A band-filling lower bound for the Kondo lattice model on the two-leg ladder at n = 3/4

Spin-½ electrons move on an infinite one-dimensional lattice with sites A and B in each cell. Each site i also has a localized spin ½, labelled i′. Each cell's bonds, with the far end's cell offset in brackets, are of two types:
  α (legs): A–A(1), B–B(1), with t = 1
  β (rungs): A–B, with t = 0.7
Each site has three bonds.

  H = −Σ_bonds t T_ij + Σ_sites J_K S_i·S_i′,

with T_ij = Σ_σ (c†_iσ c_jσ + h.c.), n_i = n_i↑ + n_i↓ and S_i the spin at i. Here J_K = 2. There are n = 3/4 electrons per site, or 3/2 per cell, and e is the ground-state energy per site. How well does Pauli's principle for composite fermions bound e?

Bounds are rounded outwards (lower ones down, upper ones up). Gaps and percentages come from the printed numbers.

All sites are equivalent, so a ground state averaged over lattice symmetries and spin rotations has ⟨n_iσ⟩ = 3/8. Let F_i = (S_i′·σ)c_i, with σ the Pauli matrices, and y = S_i·S_i′. Summed over spin, c†F = 2y and F†F = (3/4)n_i − 2y. The mean anticommutators are 1 for c and 3/4 − 2⟨y⟩ for F, with no cross term, and ⟨y⟩ ≥ −9/16 makes the latter at most 15/8. For any μ and λ, H − (μ − 3λ/4)N is a quadratic form in (c, F), and each level ε of the hopping matrix gives it the block [[ε − μ, 0.5 + λ/2], [0.5 + λ/2, λ]]. Since 0 ≤ A†A ≤ {A, A†} for any sum A of these operators, the matching block of occupations lies between 0 and diag(1, 15/8). Its least energy f is the sum of the negative eigenvalues of that diagonal matrix times the form's block. They solve E² − τE + D = 0, with τ the product's trace and D its determinant. With both spins,
  e ≥ 0.75μ − 0.5625λ + 2 avg f(ε),
where avg is the mean over the levels.

At wave number k the levels solve ε² + (4 cos k)ε + 1.51 + 2 cos 2k = 0. Let w sum the products of t over the walks of j steps from A to each site. By j:
    1: 1 on A(−1), A(1); 0.7 on B. Σw² = 2.49.
    2: 2.49 on A; 1.4 on B(−1), B(1); 1 on A(−2), A(2). Σw² = 12.1201.
    3: 4.543 on B; 4.47 on A(−1), A(1); 2.1 on B(−2), B(2); 1 on A(−3), A(3). Σw² = 71.420649.
    4: 12.1201 on A; 9.772 on B(−1), B(1); 6.94 on A(−2), A(2); 2.8 on B(−3), B(3); 1 on A(−4), A(4). Σw² ≈ 451.89.
The moment M_j = avg ε^j is (−1)^j w at the start, and M_2j = Σw². So M_2 = 2.49, M_4 = 12.1201, M_6 = 71.420649 and M_8 ≈ 451.89, and odd ones vanish. Numbers marked ≈ are rounded from exact fractions, which the later steps use.

A site's |t| add up to 2.7, so x = ε/2.7 lies in [−1, 1], and any polynomial p(x) ≤ f there gives a bound. It suffices that p ≤ 0, p ≤ τ and p² − τp + D ≥ 0, which exact root isolation confirms. The mean of x^j is M_j/2.7^j, shown rounded where it is long.
  μ = −0.8, λ = 0.2: τ = ε + 1.175, D = 0.375ε − 0.375, p = −0.922x² + 1.031x − 0.289, and −0.7125 + 2(−0.289 − 0.922 × 83/243) gives e ≥ −1.9204.
  μ = −0.9, λ = 0.2: τ = ε + 1.275, D = 0.375ε − 0.3375, p = 0.272x⁴ + 0.111x³ − 1.084x² + 0.927x − 0.227, and −0.7875 + 2(−0.227 − 1.084 × 83/243 + 0.272 × 0.22806) gives e ≥ −1.8580.
For the last, with each entry rounded from its exact value:
ε | τ | D | roots | f | p
−2.7 | −1.425 | −1.350 | −2.075, 0.650 | −2.075 | −2.077
−2.025 | −0.750 | −1.097 | −1.487, 0.737 | −1.487 | −1.493
−1.35 | −0.075 | −0.844 | −0.957, 0.882 | −0.957 | −0.958
−0.675 | 0.600 | −0.591 | −0.525, 1.125 | −0.525 | −0.527
0 | 1.275 | −0.338 | −0.225, 1.500 | −0.225 | −0.227
0.675 | 1.950 | −0.084 | −0.042, 1.992 | −0.042 | −0.060
1.35 | 2.625 | 0.169 | 0.066, 2.559 | 0 | −0.004
2.025 | 3.300 | 0.422 | 0.133, 3.167 | 0 | −0.009
2.7 | 3.975 | 0.675 | 0.178, 3.797 | 0 | −0.001

Upper bounds come from trial states. Uncorrelated sites, filled at random so as to minimize just the on-site terms, have energy −1.125. A Fermi sea among frozen local spins (hardly any net spin) gives e ≤ −1.3453. Matrix-product states of bond dimension 16, 40 and 100 give e ≤ −1.6219, −1.6770 and −1.6913. A gap is the distance from a lower bound to −1.6913, relative to the energy −1.125 + 1.6913 = 0.5663 gained over the uncorrelated sites.

Higher degrees use longer walks:
highest degree allowed | μ | λ | lower bound | gap | seconds
2 | −0.8 | 0.2 | −1.9204 | 40% | 0.2
4 | −0.9 | 0.2 | −1.8580 | 29% | 0.2
6 | −1 | 0.2 | −1.8566 | 29% | 0.3
8 | −0.95 | 0.15 | −1.8426 | 27% | 0.3
12 | −0.95 | 0.15 | −1.8394 | 26% | 0.3
16 | −0.95 | 0.15 | −1.8386 | 26% | 0.5
24 | −0.95 | 0.15 | −1.8378 | 26% | 0.8

Bounding the two parts of H separately gives −1.2679 for the free band (at degree 24) and −1.125 for the on-site term, or −2.3929 together, a gap of 124%. The table's last row closes 79% of that. With λ = 0, which leaves out the identity for F†F, degree 24 gives −1.9210 in place of −1.8378.

Anderson's bound instead spreads one cell of H − μN over equivalent terms of an operator h on the sites A0 A1 B1 A2, numbered from 1, and takes its lowest level over all particle numbers. Sites are named by position, so B1 is site B of cell 1. The best weights, at μ = −0.94, round to
  h = −2(T_12 + T_24)/2 − 0.7 T_23 + 0.57(S_1·S_1′ + S_4·S_4′)/2 + 3.35 S_2·S_2′ + 0.08 S_3·S_3′ + 0.37(n_1 + n_4)/2 + 1.48 n_2 + 0.03 n_3.
With 0, 1, 2, … electrons the lowest levels are about 0.00, −2.13, −2.316, −2.327, −2.327, −2.19, −1.82, −0.80, 3.76. The proved minimum gives e ≥ [−2.3275 − 0.94 × 1.5]/2 ≥ −1.8688. A separate certificate, not shown, has less rounded coefficients, and its own minimum over all particle numbers gives −1.8685.
Below, n varies, and new upper bounds are from mean-field states or uncorrelated sites.
n | separate parts | degree 24 | cluster | upper bound
1/4 | −1.0018 | −0.8468 | −0.9270 | −0.6696
1/2 | −1.7705 | −1.4349 | −1.5268 | −1.0953
3/4 | −2.3929 | −1.8378 | −1.8685 | −1.6913
1 | −2.8580 | −2.0731 | −1.9973 | −1.5000
The cluster beats the degree-24 bound at n = 1.

Result: −1.8378 ≤ e ≤ −1.6913, a gap of 26%. The lower bound comes from band filling at degree 24, by a separate certificate that is not shown. The best mean-field energy found, −1.3453, is too high by 0.3460 to 0.4925.